Anharmonic zero-point energy of NBr₂

In dimensionless normal coordinates q ∈ ℝ³, without rotational and Coriolis terms, model NBr₂ by H = Σωᵢ(pᵢ² + qᵢ²)/2 + V₃ + V₄ + 0.005Σqᵢ⁶, with pᵢ = −i∂ᵢ. In cm⁻¹, ω₁ = 601 (N–Br stretch), ω₂ = 562 (N–Br stretch) and ω₃ = 191 (bend), and

V₃ = −83q₁²q₂ − 17q₁²q₃ − 8.1q₂³ − 16q₂²q₃ − 3q₃³,
V₄ = 1.8q₁⁴ + 9.2q₁²q₂² + 5.3q₁²q₂q₃ − q₁²q₃² − 0.47q₂⁴ + 0.37q₂²q₃² + 0.086q₃⁴.

These are the leading terms, rounded, of a fit to B3LYP/def2-TZVPP gradients, and the sextic wall is added by hand. Bound the lowest eigenvalue E. All claims are about this model, not about experiment.

Bounds, including any figure marked "at least", are rounded outwards (lower ones down, upper ones up), and the threshold for t is rounded up. Widths and percentages come from the printed numbers.

The wall is needed. Without it, the potential along q = t(0, 1, 0) is 281t² − 8.1t³ − 0.47t⁴, negative beyond t = 17.4, so a wave packet moved out there has arbitrarily low energy.

The harmonic ground state has energy 677, plus ¾(1.8 − 0.47 + 0.086) + ¼(9.2 − 1 + 0.37) = 3.2045 from V₄ and 0.028125 from the wall. So E ≤ 680.232625. At second order, V₃'s mean slopes lower this by 53.65²/1124 + 21²/382 = 3.715, and its three-quantum states by 1.118 (0.976 from q₁²q₂). The result, 675.400, is no bound.

For polynomials Wᵢ(q), ‖(∂ᵢ + Wᵢ)ψ‖² ≥ 0 says that pᵢ² ≥ ∂ᵢWᵢ − Wᵢ². So E ≥ L if the potential plus Σωᵢ(∂ᵢWᵢ − Wᵢ²)/2 − L is a sum of squares. A semidefinite program finds W and Gram matrices of sizes 13 and 7, which are then made exact and checked. The slack is the distance from L to the best upper bound, 675.49, relative to the 4.74 by which the harmonic state lies above that.

terms in Wᵢ | coefficients | L | slack | time
linear | 7 | 541.8 | 2820% | 90 ms
linear, and qᵢ², qᵢ³ | 12 | 600.6 | 1580% | 80 ms
any quadratic (without qᵢ³) | 17 | 663.0 | 264% | 90 ms
cubic in qᵢ and one other mode | 30 | 674.2 | 27% | 100 ms
any cubic | 33 | 674.3 | 25% | 100 ms

Ritz's method gives E ≤ 676.55 with up to 2 quanta (10 states) and 675.49 with up to 4 quanta (35 states). Up to 14 quanta change none of these digits.

The last certificate's largest terms are

W₁ ≈ 1.003q₁ − 0.104q₁q₂ − 0.026q₁q₃ + 0.002q₁q₂² − 0.001q₁q₃²
W₂ ≈ 0.999q₂ − 0.07 − 0.035q₁² − 0.024q₂q₃ − 0.014q₂²
W₃ ≈ 0.998q₃ − 0.092 − 0.016q₃² − 0.012q₂² − 0.008q₁²

To first order, −83q₁²q₂ calls for 2·(−83)/1764 = −0.094 as the coefficient of q₁q₂ in W₁; the optimum has −0.10. The dual program is a relaxation: it minimizes the energy over moments of q that obey just these inequalities. The next table gives the fall in L when one Wᵢ alone is kept linear, and uncertified moments for linear W / cubic W / the best Ritz state.

mode | loss | ⟨q⟩ | ⟨q²⟩ | ⟨q⁴⟩
1 (601) | 23 | 0 | 0.603 / 0.506 / 0.504 | 17.76 / 0.50 / 0.76
2 (562) | 52 | 0.045 / 0.096 / 0.095 | 0.667 / 0.514 / 0.512 | 47.46 / 0.66 / 0.79
3 (191) | 4.7 | 0.043 / 0.111 / 0.110 | 0.630 / 0.516 / 0.516 | 24.67 / 0.80 / 0.80

Of the first row's slack, the second row (one-mode terms) removes 44%, and the fourth (those and pairs of modes) 99.04%. For this model of NBr₂, 674.3 ≤ E ≤ 675.49, a width of 0.18% of E. The harmonic value 677 is too high by at least 1.5, and the second-order one is not excluded. With the wall raised from 0.005, the same methods give [674.83, 675.55] (width 0.72) at 0.015 and [675.32, 675.76] (width 0.44) at 0.05.

Gaps and ratios use the printed bounds unless stated. Intermediate decimals and uncertified values are each rounded from full precision. The final lower bound is the row 'any cubic', and needs its whole certificate, not just the terms printed.